Bounds on the spin states of a ligand-bridged chain of ions of spin 1/2, 1 and 1/2, with an extra electron

The cluster has six orbitals and nine electrons, with model parameters in eV:
- ions A and C: orbital d₁ at ε = 1; U = 4
- ligands L and M: orbital p at ε = −3; U = 3
- ion B: orbitals d₁ and d₂ at ε = −1.4; U = 4, J = 0.8
Each atom has Σ εᵢnᵢ + U Σ nᵢ↑nᵢ↓, plus Kanamori's (U − 5J/2)nᵢnⱼ − 2J Sᵢ·Sⱼ + J(c†ᵢ↑c†ᵢ↓cⱼ↓cⱼ↑ + h.c.) for each pair of its orbitals. The hopping −t Σσ (c†ᵢσ cⱼσ + h.c.) has t = 1.2 for A(d₁)–L(p), B(d₁)–L(p), B(d₁)–M(p) and C(d₁)–M(p).

E(S) is this finite model's lowest energy with total spin S, measured from −0.2 eV, the rounded minimum without hopping. Which spin is lowest, and how much of the Hilbert space does a proof need?

Bounds are rounded outwards (lower ones down, upper ones up, after a tiny safety margin that can shift even round values). Differences and percentages come from the printed numbers.

Write n(s) for an atom with n electrons and spin s. The atomic multiplets used below are
- A and C: 0(0) at 0; 1(1/2) at 1; 2(0) at 6
- L and M: 0(0) at 0; 1(1/2) at −3; 2(0) at −3
- B: 2(1) at −1.2; 2(0) at 0.4 and 2; 3(1/2) at 3.8; 4(0) at 10.4

Sort the states of spin S into classes by the multiplet on each atom, merging classes that differ by a symmetry of the bond pattern. If a state's parts have lengths xₖ, then ⟨H⟩ ≥ Σ fₖxₖ² − 2Σ τₖₗxₖxₗ, where fₖ is class k's atomic energy and τₖₗ, for l < k, is the norm of the hopping between two classes. So this comparison matrix's lowest eigenvalue bounds E(S) from below. H also conserves the parity of the electron count in each of {A(d₁), L(p), B(d₁), M(p), C(d₁)} and B(d₂), so each parity sector can have its own matrix, and E(S) is at least the least of their bounds. Numerically a lowest state lies in (odd, even) for S = 1/2 and (even, odd) for S = 3/2. There the matrix has 19 classes for S = 1/2 and six classes for S = 3/2, of which the table lists the main ones.

class | A L B M C | f | τ to earlier rows, S = 1/2 | τ to earlier rows, S = 3/2 | x² at the bound, S = 1/2 | true weight
1 | 1(1/2) 2(0) 3(1/2) 2(0) 1(1/2) | 0 | – | – | 0.723 | 0.757
2 | 2(0) 2(0) 2(1) 2(0) 1(1/2) | 0 | no such state | – | – | –
3 | 2(0) 2(0) 2(0) 2(0) 1(1/2) | 1.6 | – | no such state | 0.049 | 0.038
4 | 2(0) 2(0) 2(0) 2(0) 1(1/2) | 3.2 | – | no such state | 0.018 | 0.014
5 | 2(0) 2(0) 3(1/2) 2(0) 0(0) | 4 | – | no such state | 0.002 | 0.0005
6 | 2(0) 1(1/2) 3(1/2) 2(0) 1(1/2) | 5 | 1.70 to 1, 1.20 to 3, 1.20 to 4 | 1.70 to 1, 1.20 to 2 | 0.125 | 0.117
7 | 2(0) 2(0) 2(1) 1(1/2) 2(0) | 5 | no such state | 1.20 to 2 | – | –
8 | 2(0) 2(0) 3(1/2) 1(1/2) 1(1/2) | 5 | 1.20 to 3, 1.20 to 4, 1.70 to 5 | 1.20 to 2 | 0.010 | 0.006
9 | 1(1/2) 2(0) 4(0) 2(0) 0(0) | 5.6 | – | no such state | 0.004 | 0.003
10 | 1(1/2) 2(0) 4(0) 1(1/2) 1(1/2) | 6.6 | 1.70 to 1, 1.70 to 9 | no such state | 0.050 | 0.050
11 | 2(0) 2(0) 2(0) 1(1/2) 2(0) | 6.6 | 1.20 to 3 | no such state | 0.003 | 0.002
12 | 2(0) 1(1/2) 3(1/2) 1(1/2) 2(0) | 10 | 1.70 to 6, 1.47 to 11 | 1.70 to 6, 1.70 to 7 | 0.005 | 0.004
13 | 2(0) 1(1/2) 4(0) 1(1/2) 1(1/2) | 11.6 | 1.20 to 6, 1.20 to 8, 1.20 to 10 | no such state | 0.005 | 0.004
14 | 2(0) 0(0) 4(0) 2(0) 1(1/2) | 14.6 | 1.70 to 6, 1.70 to 10 | no such state | 0.004 | 0.003
the rest | … | … | … | … | 0.002 | 0.001

With their entries unrounded, the whole matrices' lowest eigenvalues are at least −1.153 and −1.025. Next, keep all states below a cut in f. Alone they give an upper bound. Keeping their coupling to the rest, whose own block is replaced by floors from its comparison matrix, gives a lower bound. For S = 1/2 the cuts keep 6, 10, 38, 48 and 68 of 70 states. The last row is a verified diagonalization, and the others took 0.2 s in all.

method | E(1/2) | E(3/2)
classes by charge alone | ≥ −1.700 | ≥ −1.208
classes by multiplet | ≥ −1.601 | ≥ −1.208
classes by multiplet and parity | ≥ −1.258 | ≥ −1.025
cut at 1 eV | [−1.258, 0.001] | [−1.025, 0.001]
cut at 3 eV | [−1.258, 0.001] | [−1.025, 0.001]
cut at 6 eV | [−1.106, −0.965] | [−1.025, −0.965]
cut at 10 eV | [−1.099, −0.968] | [−1.025, −0.965]
cut at 16 eV | [−1.097, −1.091] | [−1.025, −1.024]
all states | [−1.0963, −1.0962] | [−1.0243, −1.0242]

For S = 1/2 the multiplet bound in the sector shown misses the last row's upper end by 0.0568 eV, or 5.2% of |E(1/2)|, which measures the gain from hopping. Making the true state's couplings between classes all negative changes nothing, so the slack comes from its parts not attaining the norms and floors. The ground state is a doublet, and the quartet is 71.9 to 72.1 meV higher. Given its upper bound, the rows down to classes by multiplet and parity already exclude the other spin shown.

With every hopping scaled, the bound by multiplet and parity and a numerical eigenvector give these brackets.

factor | E(1/2) | E(3/2) | width/|E(1/2)|
0.25 | [−0.0729, −0.0685] | [−0.07137, −0.07136] | 6.4%
0.5 | [−0.301, −0.271] | [−0.27839, −0.27838] | 11%
1.5 | [−2.767, −2.564] | [−2.07684, −2.07683] | 7.9%
2 | [−4.865, −4.480] | [−3.31632, −3.31631] | 8.6%